Effective mass along ∇x from the ground state's density, in a hexagonal lattice with plane group p6

In the infinite continuum, H = −∇² + (∇²√ρ)/√ρ has ground state √ρ, where

ρ = 1 − 0.15 C₁ + 0.3 C₂ + 0.15 C₃
C₁ = cos x + cos y + cos(x − y)
C₂ = cos(2x − y) + cos(x − 2y) + cos(x + y)
C₃ = cos(3x − 2y) + cos(2x + y) + cos(x − 3y)

The coordinates are the phases of the reciprocal basis vectors, in which ∇² = ∂x² + ∂x∂y + ∂y². For small k along ∇x the lowest band is φ|k|². Bound φ = m/m*, which is also a mean-field condensate's superfluid fraction at this density.

Bounds are rounded outwards (lower ones down, upper ones up). Percentages come from the printed numbers.

For periodic u, the state √ρ exp(iκ(x + u)) has energy κ²J, where J = ⟨ρ|∇(x + u)|²⟩ is a mean over the cell. The best u is exact to order κ², so φ = min J. Subdividing the cell proves 0.35 ≤ ρ ≤ 1.91, so φ ≥ 0.35. By Cauchy–Schwarz, any conserved current also gives a lower bound. A uniform one gives φ ≥ 1/⟨1/ρ⟩ ≥ 0.80. At fixed x, ρ averages to 1 − 0.15 cos x, so the best u(x) gives the harmonic mean of that, φ ≤ 0.99.

Any u has a residual r = ∇·ρ∇(x + u), and correcting it would lower J by exactly ⟨r (−∇·ρ∇)⁻¹ r⟩. Replacing ρ there by its extremes puts the minimum between J − R/0.35 and J − R/1.91, where R = ⟨r (−∇²)⁻¹ r⟩. These 31 waves are needed, with −∇²f = tf:

wave | t | mean square
f₁ = sin x | 1 | 1/2
f₂ = sin(x − y) | 1 | 1/2
f₃ = sin y | 1 | 1/2
f₄ = sin(2x − y) | 3 | 1/2
f₅ = sin(x + y) | 3 | 1/2
f₆ = sin(3x − 2y) | 7 | 1/2
f₇ = sin(2x + y) | 7 | 1/2
f₈ = sin(x − 3y) | 7 | 1/2
f₉ = sin(x − 2y) | 3 | 1/2
f₁₀ = sin 2x | 4 | 1/2
f₁₁ = sin(2x − 2y) | 4 | 1/2
f₁₂ = sin 2y | 4 | 1/2
f₁₃ = sin(3x − y) | 7 | 1/2
f₁₄ = sin(2x − 3y) | 7 | 1/2
f₁₅ = sin(x + 2y) | 7 | 1/2
f₁₆ = sin 3x | 9 | 1/2
f₁₇ = sin(3x − 3y) | 9 | 1/2
f₁₈ = sin 3y | 9 | 1/2
f₁₉ = sin(4x − 2y) | 12 | 1/2
f₂₀ = sin(2x + 2y) | 12 | 1/2
f₂₁ = sin(4x − y) | 13 | 1/2
f₂₂ = sin(3x + y) | 13 | 1/2
f₂₃ = sin(3x − 4y) | 13 | 1/2
f₂₄ = sin(x + 3y) | 13 | 1/2
f₂₅ = sin 4x | 16 | 1/2
f₂₆ = sin 4y | 16 | 1/2
f₂₇ = sin(5x − 3y) | 19 | 1/2
f₂₈ = sin(3x + 2y) | 19 | 1/2
f₂₉ = sin(5x − y) | 21 | 1/2
f₃₀ = sin(x + 4y) | 21 | 1/2
f₃₁ = sin(4x + 2y) | 28 | 1/2

∇x·∇C₁ = −f₁ − 0.5 f₂ − 0.5 f₃, ∇x·∇C₂ = −1.5 f₄ − 1.5 f₅ and ∇x·∇C₃ = −2 f₆ − 2.5 f₇ + 0.5 f₈. So u = 0 has r = 0.15 f₁ + 0.075 f₂ + 0.075 f₃ − 0.45 f₄ − 0.45 f₅ − 0.3 f₆ − 0.375 f₇ + 0.075 f₈ and R = 0.15²×(1/2)/1 + 0.075²×(1/2)/1 + 0.075²×(1/2)/1 + 0.45²×(1/2)/3 + 0.45²×(1/2)/3 + 0.3²×(1/2)/7 + 0.375²×(1/2)/7 + 0.075²×(1/2)/7 ≈ 0.1013, giving 0.71 ≤ φ ≤ 0.95, which gains nothing from below. Next vary u in f₁, f₄, f₅ and f₇.

−∇·(C₁∇f₁) = (1/4) f₂ + (1/4) f₃ + (3/4) f₄ + (3/4) f₅ + f₁₀
−∇·(C₂∇f₁) = (1/4) f₂ + (1/4) f₃ + (5/4) f₇ + (1/2) f₁₁ + (1/2) f₁₂ + (5/4) f₁₃
−∇·(C₃∇f₁) = (3/4) f₅ + (1/2) f₁₁ + (1/4) f₁₄ + (3/4) f₁₈ + (3/2) f₁₉ + (7/4) f₂₂
−∇·(C₁∇f₄) = (3/4) f₁ + (3/4) f₂ + (9/4) f₆ + (3/2) f₁₀ + (3/2) f₁₁ + (9/4) f₁₃
−∇·(C₂∇f₄) = (3/4) f₅ + (3/4) f₉ + (9/4) f₁₆ + (9/4) f₁₇ + 3 f₁₉
−∇·(C₃∇f₄) = (3/4) f₂ + (3/4) f₁₅ + (9/4) f₂₃ + 3 f₂₅ + (15/4) f₂₇
−∇·(C₁∇f₅) = (3/4) f₁ + (3/4) f₃ + (9/4) f₇ + (3/2) f₁₀ + (3/2) f₁₂ + (9/4) f₁₅
−∇·(C₂∇f₅) = (3/4) f₄ − (3/4) f₉ + (9/4) f₁₆ + (9/4) f₁₈ + 3 f₂₀
−∇·(C₃∇f₅) = (3/4) f₁ − (3/4) f₁₄ + (9/4) f₂₁ + 3 f₂₆ + (15/4) f₂₈
−∇·(C₁∇f₇) = (9/4) f₅ + (5/2) f₁₀ + (13/4) f₁₅ + (15/4) f₁₆ + (9/2) f₂₀ + (19/4) f₂₂
−∇·(C₂∇f₇) = (5/4) f₁ + 2 f₁₂ + (11/4) f₁₃ + (17/4) f₂₄ + 5 f₂₅ + (23/4) f₂₈
−∇·(C₃∇f₇) = (7/4) f₆ − (7/4) f₈ + (21/4) f₂₉ + (21/4) f₃₀ + 7 f₃₁

With coefficients c₁, c₄, c₅ and c₇, J = 1 − 0.15 c₁ + 0.45 c₄ + 0.45 c₅ + 0.375 c₇ + 0.5 c₁² − 0.1125 c₁c₄ + 0.375 c₁c₇ + 1.5 c₄² + 0.225 c₄c₅ + 1.5 c₅² − 0.3375 c₅c₇ + 3.5 c₇². Near its minimum, u = 0.16 f₁ − 0.13 f₄ − 0.15 f₅ − 0.07 f₇ has J ≈ 0.9118 and
r = 0.001625 f₁ + 0.069 f₂ + 0.052125 f₃ − 0.00825 f₄ + 0.005625 f₅ − 0.3255 f₆ + 0.004375 f₇ + 0.056625 f₈ − 0.0045 f₉ − 0.06525 f₁₀ − 0.06525 f₁₁ − 0.01575 f₁₂ − 0.046125 f₁₃ − 0.022875 f₁₄ − 0.070125 f₁₅ + 0.149625 f₁₆ + 0.08775 f₁₇ + 0.08325 f₁₈ + 0.081 f₁₉ + 0.08775 f₂₀ + 0.050625 f₂₁ − 0.091875 f₂₂ + 0.043875 f₂₃ + 0.08925 f₂₄ + 0.1635 f₂₅ + 0.0675 f₂₆ + 0.073125 f₂₇ + 0.205125 f₂₈ + 0.055125 f₂₉ + 0.055125 f₃₀ + 0.0735 f₃₁.
Then R ≈ 0.0191 (its largest parts being 40% from f₆, 12% from f₂ and 7.1% from f₃), so 0.857 ≤ φ ≤ 0.902. The best u has the symmetry of ∇x·∇ρ, and all such waves up to a cutoff give:

symmetrized waves in u | J ≤ | φ ≥ | φ ≤ | width/(1 − φ) | time
15 with t ≤ 7 | 0.897 | 0.876 | 0.893 | 15% | 1 ms
36 with t ≤ 19 | 0.8898 | 0.8865 | 0.8892 | 2.4% | 0.9 ms
81 with t ≤ 43 | 0.88854 | 0.88837 | 0.88851 | 0.13% | 2 ms
180 with t ≤ 97 | 0.8884755 | 0.8884713 | 0.8884748 | 0.0031% | 3 ms
384 with t ≤ 211 | 0.88847383 | 0.88847381 | 0.88847382 | 9.0×10⁻⁶% | 8 ms

So 1.12552556 ≤ m*/m ≤ 1.12552558. Second order in ρ − 1 gives 1 − 0.1013, which is provably too high, by about 9.2% of 1 − φ.

Changing the modulation gives:

ρ | second order | certified φ
1 − 0.075 C₁ + 0.15 C₂ + 0.075 C₃ | 0.975 | [0.974, 0.975]
1 + 0.3 C₂ + 0.15 C₃ | 0.916 | [0.912, 0.913]
1 − 0.15 C₁ + 0.15 C₃ | 0.966 | [0.964, 0.965]
1 − 0.15 C₁ + 0.3 C₂ | 0.916 | [0.921, 0.922]